Density-matrix bounds for PbH₃⁺ along its umbrella motion at Pb, (6e, 7o)

The model geometry is planar D3h, with these bond lengths in Å: each Pb–H 1.74. The three bonds of Pb make equal angles θ with a plane through it, and are tilted rigidly, at fixed azimuths, to θ = 0°, 10°, 15°, 20°, 25°, 30° and 40°. At each point H is the Coulomb Hamiltonian of 6 electrons in the 7 natural orbitals of a ¹A′ CASSCF/def2-SVP (core potential on Pb) solution, with 9 inner orbitals (6 a′, 3 a″) kept full. This finite model is defined by its integrals in double precision, and its lower bounds say nothing about the continuum.

Orbitals at 10° (Cs labels; main atomic weights):
1 (a′): σ(Pb–H); Pb 6s 67%, H 1s 31%
2 (a′): σ(Pb–H3); Pb 6p 41%, H3 1s 37%
3 (a″): σ(Pb–H1, Pb–H2); H1/H2 1s 56%, Pb 6p 41%
4 (a′): σ*(Pb–H); H 1s 64%, Pb 6s 32%
5 (a′): σ*(Pb–H3); Pb 6p 52%, H3 1s 28%
6 (a″): σ*(Pb–H1, Pb–H2); Pb 6p 52%, H1/H2 1s 42%
7 (a′): Pb 6p

E(θ) is H's lowest singlet eigenvalue, in millihartree (mEh) from −193.221 hartree. The correlation energy will mean its depth below the restricted Hartree–Fock solution of H that is reached from Φ, the closed-shell determinant of these orbitals with most weight in that state. How do the lower bounds hold up along this path, and do MP2 or coupled cluster fall below them?

Energy bounds are rounded outwards (lower ones down, upper ones up), and MP2, CCSD and CCSD(T) energies towards E. The bounds' gaps, and the percentages that follow, come from the printed numbers.

⟨H⟩ is linear in the one- and two-electron density matrices (the moments), so its minimum under conditions that every state obeys is a lower bound, here certified in interval arithmetic. The minimizing moments are called the optimum. With annihilators a, occupations n = a†a and their total N, ⟨B†B⟩ ≥ 0 for any linear combination B of monomials aa (D), a†a† (Q) or a†a (G). For aaa (T1) or a†aa (T2), the three-electron terms cancel in ⟨B†B + BB†⟩ ≥ 0. The moments are spin-invariant, and obey the sum rules ⟨X(N − 6)⟩ = ⟨XS_z⟩ = 0 for X = 1 or a†a.

Full CI gives the trial state Ψ (¹A′), which is numerically exact, so the gaps below are the lower bounds' own slack.
θ | natural occupations | weight of Φ | correlation energy | E ≤
0° | 1.98 1.95 1.95 0.06 0.02 0.02 0.01 | 0.94 | 57.7 | −67.832
10° | 1.98 1.95 1.95 0.07 0.02 0.02 0.01 | 0.94 | 59.4 | −59.941
15° | 1.98 1.95 1.95 0.07 0.03 0.03 0.01 | 0.94 | 61.5 | −50.162
20° | 1.97 1.94 1.94 0.08 0.03 0.03 0.01 | 0.93 | 64.5 | −36.589
25° | 1.97 1.93 1.93 0.09 0.03 0.03 0.01 | 0.92 | 68.5 | −19.261
30° | 1.97 1.92 1.92 0.11 0.04 0.04 0.01 | 0.91 | 73.5 | 1.880
40° | 1.96 1.89 1.89 0.17 0.05 0.05 0.00 | 0.87 | 87.8 | 56.709

Lower bounds, with each gap as a share of the correlation energy:
θ | DQ | DQG | DQG+T1 | DQG+T1+T2
0° | −123.3 (96%) | −76.23 (15%) | −70.08 (3.9%) | −67.922 (0.16%)
10° | −116.9 (96%) | −68.15 (14%) | −62.18 (3.8%) | −60.037 (0.16%)
15° | −109.3 (96%) | −58.23 (13%) | −52.42 (3.7%) | −50.265 (0.17%)
20° | −99.3 (97%) | −44.53 (12%) | −38.89 (3.6%) | −36.703 (0.18%)
25° | −86.8 (99%) | −27.14 (12%) | −21.65 (3.5%) | −19.389 (0.19%)
30° | −72.0 (101%) | −6.04 (11%) | −0.67 (3.5%) | 1.734 (0.20%)
40° | −37.4 (107%) | 47.92 (10%) | 53.33 (3.8%) | 56.476 (0.27%)
mean seconds | 0.07 | 0.1 | 0.2 | 1.7

Next is the DQG optimum, uncertified. An eigenvalue is the least value of a condition's mean square over B with coefficients of norm 1 (– if above −10⁻⁵).
θ | DQG gap | largest difference from Ψ's occupations | T1 eigenvalue | T2 eigenvalue | gap closed by T1
0° | 8.398 | 0.0080 | −0.0092 | −0.014 | 73%
10° | 8.209 | 0.0083 | −0.0085 | −0.013 | 73%
15° | 8.068 | 0.0083 | −0.0079 | −0.012 | 72%
20° | 7.941 | 0.0082 | −0.0075 | −0.011 | 71%
25° | 7.879 | 0.0092 | −0.0073 | −0.011 | 70%
30° | 7.92 | 0.013 | −0.0074 | −0.012 | 68%
40° | 8.789 | 0.034 | −0.0093 | −0.014 | 62%

At 10°, Ψ has the leading weights |2220000⟩ 0.940, |2202000⟩ 0.010, |2022000⟩ 0.010 (digits are occupations of that point's natural orbitals, in order). The DQG optimum violates T2, for example on orbitals 1 [σ(Pb–H)], 2 [σ(Pb–H3)], 4 [σ*(Pb–H)] and 5 [σ*(Pb–H3)]. Take B₁ = a†₄↑a₂↑a₁↑ and B₂ = a†₁↓a₅↓a₁↑ (braces are anticommutators).
rounded mean of | Ψ | DQG
{B₁†, B₁} = n₁↑n₂↑(1−n₄↑) + (1−n₁↑)(1−n₂↑)n₄↑ = n₄↑ + n₁↑n₂↑ − n₁↑n₄↑ − n₂↑n₄↑ | 0.9501 | 0.9580
{B₂†, B₂} = n₁↑(1−n₁↓)n₅↓ + (1−n₁↑)n₁↓(1−n₅↓) | 0.0052 | −0.0002
{B₁†, B₂} = −[n₁↑ + (1−n₁↑)]a†₁↓a†₂↑a₅↓a₄↑ = −a†₁↓a†₂↑a₅↓a₄↑ | 0.0303 | 0.0365
The last column's −0.0002 for B₂ is already impossible, and the cross term makes it worse. For B = B₁ − 16B₂, ⟨B†B + BB†⟩ = 0.9580 − 256×0.0002 − 32×0.0365 = −0.2612, against 1.3117 in Ψ. Alone, this 2×2 block gives E ≥ −68.06, closing 1.1% of the gap.

That optimum also violates T1, for example on orbitals 2 [σ(Pb–H3)], 3 [σ(Pb–H1, Pb–H2)] and 4 [σ*(Pb–H)]. For B = a₄↓a₃↑a₂↑, {B†, B} = n₂↑n₃↑n₄↓ + (1−n₂↑)(1−n₃↑)(1−n₄↓) = 1 − n₂↑ − n₃↑ − n₄↓ + n₂↑n₃↑ + n₂↑n₄↓ + n₃↑n₄↓ has the mean 0.003 in Ψ, but −0.003 in that optimum. Alone, this inequality gives E ≥ −68.07, closing 1.0% of the gap.

At 40°, where the DQG gap is largest in mEh, Ψ has the leading weights |2220000⟩ 0.869, |2202000⟩ 0.026, |2022000⟩ 0.026. The DQG optimum violates T1, for example on orbitals 1 [σ(Pb–H)], 2 [σ(Pb–H3)], 3 [σ(Pb–H1, Pb–H2)], 4 [σ*(Pb–H)] and 5 [σ*(Pb–H3)]. Take B₁ = a₄↓a₃↑a₁↑ and B₂ = a₅↓a₃↑a₂↑.
rounded mean of | Ψ | DQG
{B₁†, B₁} = n₁↑n₃↑n₄↓ + (1−n₁↑)(1−n₃↑)(1−n₄↓) = 1 − n₁↑ − n₃↑ − n₄↓ + n₁↑n₃↑ + n₁↑n₄↓ + n₃↑n₄↓ | 0.038 | 0.053
{B₂†, B₂} = n₂↑n₃↑n₅↓ + (1−n₂↑)(1−n₃↑)(1−n₅↓) | 0.006 | 0.000
{B₁†, B₂} = [n₃↑ + (1−n₃↑)]a†₁↑a†₄↓a₅↓a₂↑ = a†₁↑a†₄↓a₅↓a₂↑ | 0.013 | 0.017
In the last column B₂ has a mean square of about zero, which by Cauchy–Schwarz leaves no room for such a cross term. For B = B₁ − 3B₂, ⟨B†B + BB†⟩ = 0.053 + 9×0.000 − 6×0.017 = −0.049, against 0.014 in Ψ. Alone, this 2×2 block gives E ≥ 48.08, closing 1.8% of the gap.

That optimum also violates T2, for example on orbitals 1 [σ(Pb–H)], 2 [σ(Pb–H3)] and 3 [σ(Pb–H1, Pb–H2)]. For B = a†₁↓a₃↑a₂↑, {B†, B} = (1−n₁↓)n₂↑n₃↑ + n₁↓(1−n₂↑)(1−n₃↑) = n₁↓ − n₁↓n₂↑ − n₁↓n₃↑ + n₂↑n₃↑ has the mean 0.008 in Ψ, but −0.004 in that optimum. Alone, this inequality gives E ≥ 47.95, closing 0.3% of the gap.

MP2, CCSD (iterated from the CISD amplitudes) and CCSD(T) are floating-point values for the same H, on the restricted Hartree–Fock solution that Φ relaxes to.
θ | HOMO–LUMO gap (hartree) | MP2 | CCSD | CCSD(T)
0° | 0.55 | −46.4 | −66.89 | −67.48
10° | 0.52 | −37.7 | −58.99 | −59.59
15° | 0.50 | −26.8 | −49.20 | −49.81
20° | 0.47 | −11.8 | −35.61 | −36.23
25° | 0.44 | 7.5 | −18.25 | −18.90
30° | 0.41 | 31.2 | 2.95 | 2.25
40° | 0.35 | 93.9 | 58.01 | 57.13
All the values shown lie above the upper bounds, and so above E.

One point's lower bound and another's upper bound enclose E(40°) − E(0°), which the trial energies put at 124.541.
conditions | at least | at most | width over that
DQG | 47.92 − (−67.832) = 115.752 | 56.709 − (−76.23) = 132.939 | 14%
DQG+T1 | 53.33 − (−67.832) = 121.162 | 56.709 − (−70.08) = 126.789 | 4.5%
DQG+T1+T2 | 56.476 − (−67.832) = 124.308 | 56.709 − (−67.922) = 124.631 | 0.26%
DQG+T1 proves that 0° is the lowest of these points in this orbital space, whereas DQG cannot rule out 10°.